Is there a bond in the 1sσg state of an electron and the charges 1.3 and 1.3?

An electron in ℝ³ has H = −½Δ − 1.3/r_A − 1.3/r_B in atomic units, with A and B fixed R apart. In ξ = (r_A+r_B)/R and η = (r_B−r_A)/R, the level that becomes 1s in the united atom, 1sσg, has axial angular momentum m = 0, no node in ξ and no node in η. With its energy E(R), does W = E + 1.69/R have a well, or dip under its limit at infinite R?

Bounds are rounded outwards (lower ones down, upper ones up), with the well's depth and R²E rounded down, distances after "good to" up, and chords' coefficients to the nearest. The percentage comes from the printed numbers.

At large R, 1sσg becomes the symmetric pair of n = 1 parabolic states with n₁ = 0, n₂ = 0, at −169/200. There W ≈ −0.8450 + 39/(100R) (uncertified), which repels at long range through the charges 1.3 and 0.3 of the fragments.

With E = −2p²/R², 2r_Ar_B(H−E) is the sum of X = −∂(ξ²−1)∂ + p²(ξ²−1) − 2.6Rξ on ξ > 1 and Y = −∂(1−η²)∂ + p²(1−η²) on |η| < 1. X's lowest eigenvalue α and Y's lowest β grow with p and cancel at the level, so 1sσg lies above a trial energy exactly when α + β > 0 there. On Laguerre and Legendre series, X and Y are diagonal plus a sum of squares. Dropping the squares beyond a cut gives exact floors under α and β, and zeroing the coefficients beyond it gives ceilings.
An uncertified scan of the curve suggests three distances, and their energies the trial value W = −0.805, where p² = 0.845R + 0.4025R²:
R = 2, p² ≈ 3.3000: α ≥ −2.021 and β ≥ 2.024, so α + β ≥ 0.003.
R = 2.5, p² ≈ 4.6281: α ≤ −2.735 and β ≤ 2.733, so α + β ≤ −0.002.
R = 3, p² ≈ 6.1575: α ≥ −3.44 and β ≥ 3.47, so α + β ≥ 0.03.
So W is under −0.805 at 2.5 but above it at 2 and 3, and has a minimum between. Shorter cuts at N Laguerre and L Legendre terms of the right parity show how many that takes:
N | L | W(2) ≥ | W(2.5) ≤ | W(3) ≥ | well? | time
2 | 2 | −0.8197 | −0.8044 | −0.8735 | undecided | 3 ms
2 | 3 | −0.8038 | −0.8056 | −0.7980 | yes | 3 ms
3 | 4 | −0.8036 | −0.8057 | −0.7976 | yes | 3 ms

Closer triples narrow it. W(2.3) is at least 0.00021 under W(2.2) and 0.00044 under W(2.4). W(2.28) is at least 1.2×10⁻⁵ under W(2.26) and 1.5×10⁻⁵ under W(2.3). W(2.278) is at least 2.3×10⁻⁷ under W(2.276) and 4.2×10⁻⁸ under W(2.28). So a minimum lies within 0.002 of 2.278, where W ≤ −0.80711.

Here are more enclosures along 1sσg. The kinetic energy T, and W's slope, which the virial theorem gives as −(W+T)/R from unrounded values, are uncertified.
R | E | W + 169/200 | T | slope
1.4 | [−1.944, −1.943] | [0.108, 0.110] | 1.09 | −0.25
1.8 | [−1.733, −1.732] | [0.050, 0.052] | 0.918 | −0.069
2.3 | [−1.542, −1.541] | [0.037, 0.039] | 0.804 | 0.0015
2.8 | [−1.405, −1.404] | [0.043, 0.045] | 0.752 | 0.018
3.6 | [−1.258, −1.257] | [0.056, 0.058] | 0.740 | 0.013
4.75 | [−1.137, −1.136] | [0.063, 0.065] | 0.781 | 2×10⁻⁵
5.7 | [−1.080, −1.079] | [0.061, 0.063] | 0.812 | −0.0050

To cover the gaps between these points, note that the product RE falls as R grows, with slope −T. So a floor under E at R keeps W ≥ −0.83 inwards as far as (RE + 1.69)/(−0.83):
E(4.75) ≥ −1.137 gives RW ≥ −3.71075, good to 4.48.
E(4.48) ≥ −1.159 gives RW ≥ −3.50232, good to 4.22.
E(4.22) ≥ −1.183 gives RW ≥ −3.30226, good to 3.98.
E(3.98) ≥ −1.209 gives RW ≥ −3.12182, good to 3.77.
E(3.77) ≥ −1.234 gives RW ≥ −2.96218, good to 3.57.
E(3.57) ≥ −1.262 gives RW ≥ −2.81534, good to 3.4.
E(3.4) ≥ −1.288 gives RW ≥ −2.6892, good to 3.24.
E(3.24) ≥ −1.315 gives RW ≥ −2.5706, good to 3.1.
E(3.1) ≥ −1.341 gives RW ≥ −2.4671, good to 2.98.
E(2.98) ≥ −1.366 gives RW ≥ −2.38068, good to 2.87.
In all, 34 steps reach 0, the shortest 0.059 long at R = 2.19. W ≥ −0.812 takes 85 steps (0.2 s). W ≥ −0.8078 takes 234 steps (0.4 s).

As the lowest level of its symmetry, 1sσg also has a concave R²E, since in lengths scaled by R it is the minimum of expectation values that are linear in R. So its chords are floors. W ≥ −0.812 takes 9 chords, among them (coefficients rounded)
1.5 to 2: R²E from −4.242 to −6.595, so W ≥ 2.817/R² − 3.016/R ≥ −0.8073
2 to 2.2: R²E from −6.595 to −7.624, so W ≥ 3.695/R² − 3.455/R ≥ −0.8077
2.2 to 2.5: R²E from −7.624 to −9.261, so W ≥ 4.38067/R² − 3.76667/R ≥ −0.8097
2.5 to 3: R²E from −9.261 to −12.248, so W ≥ 5.674/R² − 4.284/R ≥ −0.8087
3 to 4: R²E from −12.248 to −19.296, so W ≥ 8.896/R² − 5.358/R ≥ −0.8068
The closer floor −0.80718 takes 16 chords.

So the least W for R ≤ 4.75 is in [−0.80718, −0.80711], a gap of 0.27% of the depth 0.0264 that comes next. Leaving the well outwards costs at least 0.0264 hartree, as W(4.75) ≥ −0.7807. Its bottom is at least 0.037 above −169/200, so this well is only metastable.